Temple's inequality for hard-core bosons on a triangle with a tail

The bonds ⟨ij⟩ are 1–2, 1–3, 2–3, 3–4. N bosons, at most one to a site, have H = Σ [V nᵢnⱼ − t(bᵢ†bⱼ + bⱼ†bᵢ)]. Enclose the lowest eigenvalue E₀ for
  (a) N = 2; t = 1; V = 8
  (b) N = 2; t = 1 on 1–2, 3–4 and 2 elsewhere; V = −1 on 1–2, 1 on 3–4 and 3 elsewhere
  (c) N = 2; t = 2 on 1–2 and 1 elsewhere; V = 1
  (d) N = 2; t = 3; V = −2

Bounds on energies and overlaps are rounded outwards (lower ones down, upper ones up). Percentages come from the rounded numbers as printed.

(a) No off-diagonal element is positive, so by Perron–Frobenius some ground state is nonnegative and has every symmetry. Up to the site permutation (1 2), the amplitudes (with their weights) are ψ₁ on 1100 (1), ψ₂ on 1010 (2), ψ₃ on 1001 (2), ψ₄ on 0011 (1). The weight w counts the configurations that share an amplitude. H is symmetric for the squared norm Σ wψ², and ⟨H⟩ = Σ wψ(Hψ)/Σ wψ². On the amplitudes, H acts as
  (Hψ)₁ = 8ψ₁ − 2ψ₂
  (Hψ)₂ = −ψ₁ + 7ψ₂ − ψ₃
  (Hψ)₃ = −ψ₂ − ψ₃ − ψ₄
  (Hψ)₄ = −2ψ₃ + 8ψ₄

Delete row and column 3. What is left maps (1, 1, 1) to (6, 6, 8), so none of its levels is below the smallest entry-by-entry ratio of the second vector to the first (Barta). By interlacing, the second level of these equations is at least β = 6. Then ⟨(H − E₀)(H − β)⟩ ≥ 0 gives E₀ ≥ ⟨H⟩ − σ²/(β − ⟨H⟩), for a state of variance σ² with ⟨H⟩ < β (Temple), while E₀ ≤ ⟨H⟩.

ψ = (0, 0, 4, 1) has Hψ = (0, −4, −5, 0), and
  ⟨ψ|ψ⟩ = 32 + 1 = 33
  ⟨ψ|Hψ⟩ = −40
  ⟨Hψ|Hψ⟩ = 32 + 50 = 82
So ⟨H⟩ = −40/33 ≤ −1.2121 and σ² = 82/33 − (40/33)² ≈ 1.0156. In terms of the three sums, Temple's bound is (β⟨ψ|Hψ⟩ − ⟨Hψ|Hψ⟩)/(β⟨ψ|ψ⟩ − ⟨ψ|Hψ⟩), so E₀ ≥ [6·(−40) − 82]/[6·33 + 40] = −23/17 ≥ −1.3530.

ψ = (0, 1, 9, 2) has Hψ = (−2, −2, −12, −2), and
  ⟨ψ|ψ⟩ = 2 + 162 + 4 = 168
  ⟨ψ|Hψ⟩ = −4 − 216 − 4 = −224
  ⟨Hψ|Hψ⟩ = 4 + 8 + 288 + 4 = 304
So ⟨H⟩ = −224/168 = −4/3 ≤ −1.3333 and σ² = 304/168 − (224/168)² ≈ 0.0317. Then E₀ ≥ [6·(−224) − 304]/[6·168 + 224] = −103/77 ≥ −1.3377. This state's squared overlap with the ground state is at least (β − ⟨H⟩)/(β − E₀) (Eckart), and so by the lower bound at least 0.999.

Hence −1.3377 ≤ E₀ ≤ −1.3333, a gap of 0.33% of the trial energy's depth below the best unsymmetrized configuration (at 0). Numerically (uncertified) E₀ ≈ −1.33730, so the upper bound has 91% of the slack.

(b) Now
  (Hψ)₁ = −ψ₁ − 4ψ₂
  (Hψ)₂ = −2ψ₁ + 2ψ₂ − ψ₃
  (Hψ)₃ = −ψ₂ − ψ₃ − 2ψ₄
  (Hψ)₄ = −4ψ₃ + ψ₄

Delete row and column 4. What is left maps (2, 1, 1) to (−6, −3, −2), so β = −3.

ψ = (3, 2, 4, 4) has Hψ = (−11, −6, −14, −12), and
  ⟨ψ|ψ⟩ = 9 + 8 + 32 + 16 = 65
  ⟨ψ|Hψ⟩ = −33 − 24 − 112 − 48 = −217
  ⟨Hψ|Hψ⟩ = 121 + 72 + 392 + 144 = 729
So ⟨H⟩ = −217/65 ≤ −3.3384 and σ² = 729/65 − (217/65)² ≈ 0.0701. Then E₀ ≥ [−3·(−217) − 729]/[−3·65 + 217] = −39/11 ≥ −3.5455.

ψ = (12, 7, 14, 13) has Hψ = (−40, −24, −47, −43), and
  ⟨ψ|ψ⟩ = 144 + 98 + 392 + 169 = 803
  ⟨ψ|Hψ⟩ = −480 − 336 − 1316 − 559 = −2691
  ⟨Hψ|Hψ⟩ = 1600 + 1152 + 4418 + 1849 = 9019
So ⟨H⟩ = −2691/803 ≤ −3.3511 and σ² = 9019/803 − (2691/803)² ≈ 0.0012. Then E₀ ≥ [−3·(−2691) − 9019]/[−3·803 + 2691] = −473/141 ≥ −3.3547. This state's squared overlap with the ground state is at least 0.989.

Hence −3.3547 ≤ E₀ ≤ −3.3511, a gap of 0.15% of the trial energy's depth below the best unsymmetrized configuration (at −1). Numerically E₀ ≈ −3.35146, so the lower bound has 90% of the slack.

(c) Now
  (Hψ)₁ = ψ₁ − 2ψ₂
  (Hψ)₂ = −ψ₁ − ψ₂ − ψ₃
  (Hψ)₃ = −ψ₂ − 2ψ₃ − ψ₄
  (Hψ)₄ = −2ψ₃ + ψ₄

Delete row and column 3. What is left maps (3, 4, 1) to (−5, −7, 1), so β = −7/4.

ψ = (1, 2, 4, 2) has Hψ = (−3, −7, −12, −6), and
  ⟨ψ|ψ⟩ = 1 + 8 + 32 + 4 = 45
  ⟨ψ|Hψ⟩ = −3 − 28 − 96 − 12 = −139
  ⟨Hψ|Hψ⟩ = 9 + 98 + 288 + 36 = 431
So ⟨H⟩ = −139/45 ≤ −3.0888 and σ² = 431/45 − (139/45)² ≈ 0.0365. Then E₀ ≥ [−(7/4)·(−139) − 431]/[−(7/4)·45 + 139] = −751/241 ≥ −3.1162.

ψ = (5, 10, 16, 8) has Hψ = (−15, −31, −50, −24), and
  ⟨ψ|ψ⟩ = 25 + 200 + 512 + 64 = 801
  ⟨ψ|Hψ⟩ = −75 − 620 − 1600 − 192 = −2487
  ⟨Hψ|Hψ⟩ = 225 + 1922 + 5000 + 576 = 7723
So ⟨H⟩ = −2487/801 = −829/267 ≤ −3.1048 and σ² = 7723/801 − (2487/801)² ≈ 0.0015. Then E₀ ≥ [−(7/4)·(−2487) − 7723]/[−(7/4)·801 + 2487] ≥ −3.1060. This state's squared overlap with the ground state is at least 0.999.

Hence −3.1060 ≤ E₀ ≤ −3.1048, a gap of 0.039% of the trial energy's depth below the best unsymmetrized configuration (at 0). Numerically E₀ ≈ −3.10522, so the lower bound has 65% of the slack.

(d) Now
  (Hψ)₁ = −2ψ₁ − 6ψ₂
  (Hψ)₂ = −3ψ₁ − 5ψ₂ − 3ψ₃
  (Hψ)₃ = −3ψ₂ − 3ψ₃ − 3ψ₄
  (Hψ)₄ = −6ψ₃ − 2ψ₄

Delete row and column 2. What is left maps (1, 4, 5) to (−2, −27, −34), so β = −34/5.

ψ = (3, 4, 3, 2) has Hψ = (−30, −38, −27, −22), and
  ⟨ψ|ψ⟩ = 9 + 32 + 18 + 4 = 63
  ⟨ψ|Hψ⟩ = −90 − 304 − 162 − 44 = −600
  ⟨Hψ|Hψ⟩ = 900 + 2888 + 1458 + 484 = 5730
So ⟨H⟩ = −600/63 = −200/21 ≤ −9.5238 and σ² = 5730/63 − (600/63)² ≈ 0.2494. Then E₀ ≥ [−(34/5)·(−600) − 5730]/[−(34/5)·63 + 600] = −125/13 ≥ −9.6154.

ψ = (11, 14, 10, 8) has Hψ = (−106, −133, −96, −76), and
  ⟨ψ|ψ⟩ = 121 + 392 + 200 + 64 = 777
  ⟨ψ|Hψ⟩ = −1166 − 3724 − 1920 − 608 = −7418
  ⟨Hψ|Hψ⟩ = 11236 + 35378 + 18432 + 5776 = 70822
So ⟨H⟩ = −7418/777 ≤ −9.5469 and σ² = 70822/777 − (7418/777)² ≈ 0.0033. Then E₀ ≥ [−(34/5)·(−7418) − 70822]/[−(34/5)·777 + 7418] ≥ −9.5482. This state's squared overlap with the ground state is at least 0.999.

Hence −9.5482 ≤ E₀ ≤ −9.5469, a gap of 0.017% of the trial energy's depth below the best unsymmetrized configuration (at −2). Numerically E₀ ≈ −9.54725, so the lower bound has 73% of the slack.